Squares of differential operators for a quartic dispersion

(a) On the line, with p = −i d/dx, let H = p⁴ + p² + x⁴ − 4x². Enclose E₀, the infimum of ⟨H⟩.
(b) As in (a), with H = p⁴ + p² + 3x⁴ − 4x².
(c) As in (a), with H = p⁴ + p² + 4x⁴ − 4x².

Bounds are rounded outwards (lower ones down, upper ones up). Gaps and percentages come from the rounded numbers as printed.

(a) H is real, so take ψ real. Products are reduced by parts: ∫fψψ′ = −½∫f′ψ², ∫fψ′ψ″ = −½∫f′ψ′² and ∫fψψ″ = ∫(½f″ψ² − fψ′²).

The squares
  ‖ψ″ + (1/8)ψ‖² = ⟨p⁴ − (1/4)p² + 1/64⟩
  ‖x²ψ − (41/20)ψ‖² = ⟨x⁴ − (41/10)x² + 1681/400⟩
  (5/4)‖ψ′ + (7/25)xψ‖² = ⟨(5/4)p² + (49/500)x² − 7/20⟩
  (1/500)‖xψ‖² = ⟨(1/500)x²⟩
add up to ⟨H + 6189/1600⟩, so E₀ ≥ −6189/1600 > −3.869.

Mixing xψ′ into the squares does better:
  ‖ψ″ + x²ψ + (7/5)xψ′ − (3/20)ψ‖² = ⟨p⁴ − (1/25)px²p − (11/10)p² + x⁴ − (9/2)x² + 893/400⟩
  (1/25)‖xψ′ + (1/4)ψ‖² = ⟨(1/25)px²p − 3/400⟩
  (21/10)‖ψ′ + (10/21)xψ‖² = ⟨(21/10)p² + (10/21)x² − 1⟩
  (1/42)‖xψ‖² = ⟨(1/42)x²⟩
These add up to ⟨H + 49/40⟩, so E₀ ≥ −49/40 = −1.225.

The state e^(−x²/4) has ⟨p⁴⟩ = 3/16, ⟨p²⟩ = 1/4, ⟨x⁴⟩ = 3 and ⟨x²⟩ = 1, so E₀ ≤ 3/16 + 1/4 + 3 − 4 = −9/16 < −0.562.

The state (1 + x²/2)e^(−x²/2) has ⟨p⁴⟩ = 11/36, ⟨p²⟩ = 5/18, ⟨x⁴⟩ = 91/36 and ⟨x²⟩ = 55/54, so E₀ ≤ 11/36 + 5/18 + 91/36 − 110/27 = −26/27 < −0.962.

So −1.225 ≤ E₀ ≤ −0.962, a gap of 8.9% of the height above the least value of H's Weyl symbol (2.97). Numerically (uncertified) E₀ ≈ −1.0297. On the same scale the lower bounds −3.869 and −1.225 miss it by 96% and 6.6%, and the upper bounds −0.562 and −0.962 by 16% and 2.3%.

(b) The squares
  ‖ψ″ + (1/3)ψ‖² = ⟨p⁴ − (2/3)p² + 1/9⟩
  3‖x²ψ − (7/9)ψ‖² = ⟨3x⁴ − (14/3)x² + 49/27⟩
  (5/3)‖ψ′ + (3/5)xψ‖² = ⟨(5/3)p² + (3/5)x² − 1⟩
  (1/15)‖xψ‖² = ⟨(1/15)x²⟩
add up to ⟨H + 25/27⟩, so E₀ ≥ −25/27 > −0.926.

Mixing xψ′ into the squares does better:
  ‖ψ″ + (43/25)x²ψ + (46/25)xψ′ + (14/25)ψ‖² = ⟨p⁴ − (34/625)px²p − (74/25)p² + (1849/625)x⁴ − (946/125)x² + 1702/625⟩
  (26/625)‖x²ψ + (11/13)xψ′ − (27/26)ψ‖² = ⟨(242/8125)px²p + (26/625)x⁴ − (24/125)x² + 1323/16250⟩
  (8/325)‖xψ′ + (1/4)ψ‖² = ⟨(8/325)px²p − 3/650⟩
  (99/25)‖ψ′ + (32/33)xψ‖² = ⟨(99/25)p² + (1024/275)x² − 96/25⟩
  (2/55)‖xψ‖² = ⟨(2/55)x²⟩
These add up to ⟨H − 26/25⟩, so E₀ ≥ 26/25 = 1.04.

The state e^(−x²/2) has ⟨p⁴⟩ = 3/4, ⟨p²⟩ = 1/2, ⟨x⁴⟩ = 3/4 and ⟨x²⟩ = 1/2, so E₀ ≤ 3/4 + 1/2 + 9/4 − 2 = 3/2 = 1.5.

The state (1 + x²/2)e^(−7x²/8) has ⟨p⁴⟩ = 637/704, ⟨p²⟩ = 49/88, ⟨x⁴⟩ = 4/7 and ⟨x²⟩ = 106/231, so E₀ ≤ 637/704 + 49/88 + 12/7 − 424/231 = 2831/2112 < 1.341.

So 1.040 ≤ E₀ ≤ 1.341, a gap of 12% of the height above the least value of H's Weyl symbol (2.59). Numerically (uncertified) E₀ ≈ 1.2517. On the same scale the lower bounds −0.926 and 1.040 miss it by 84% and 8.2%, and the upper bounds 1.500 and 1.341 by 9.6% and 3.4%.

(c) The squares
  ‖ψ″ + (1/4)ψ‖² = ⟨p⁴ − (1/2)p² + 1/16⟩
  4‖x²ψ − (11/16)ψ‖² = ⟨4x⁴ − (11/2)x² + 121/64⟩
  (3/2)‖ψ′ + xψ‖² = ⟨(3/2)p² + (3/2)x² − 3/2⟩
add up to ⟨H + 29/64⟩, so E₀ ≥ −29/64 > −0.46.

Mixing xψ′ into the squares does better:
  ‖ψ″ + 2x²ψ + 2xψ′ + (3/5)ψ‖² = ⟨p⁴ − (16/5)p² + 4x⁴ − (48/5)x² + 79/25⟩
  (21/5)‖ψ′ + (8/7)xψ‖² = ⟨(21/5)p² + (192/35)x² − 24/5⟩
  (4/35)‖xψ‖² = ⟨(4/35)x²⟩
These add up to ⟨H − 41/25⟩, so E₀ ≥ 41/25 = 1.64.

The state e^(−2x²/3) has ⟨p⁴⟩ = 4/3, ⟨p²⟩ = 2/3, ⟨x⁴⟩ = 27/64 and ⟨x²⟩ = 3/8, so E₀ ≤ 4/3 + 2/3 + 27/16 − 3/2 = 35/16 < 2.19.

The state (1 + x²/3)e^(−5x²/6) has ⟨p⁴⟩ = 1475/1476, ⟨p²⟩ = 145/246, ⟨x⁴⟩ = 423/820 and ⟨x²⟩ = 35/82, so E₀ ≤ 1475/1476 + 145/246 + 423/205 − 70/41 = 14353/7380 < 1.95.

So 1.64 ≤ E₀ ≤ 1.95, a gap of 11% of the height above the least value of H's Weyl symbol (2.84). Numerically (uncertified) E₀ ≈ 1.844. On the same scale the lower bounds −0.46 and 1.64 miss it by 81% and 7.2%, and the upper bounds 2.19 and 1.95 by 12% and 3.7%.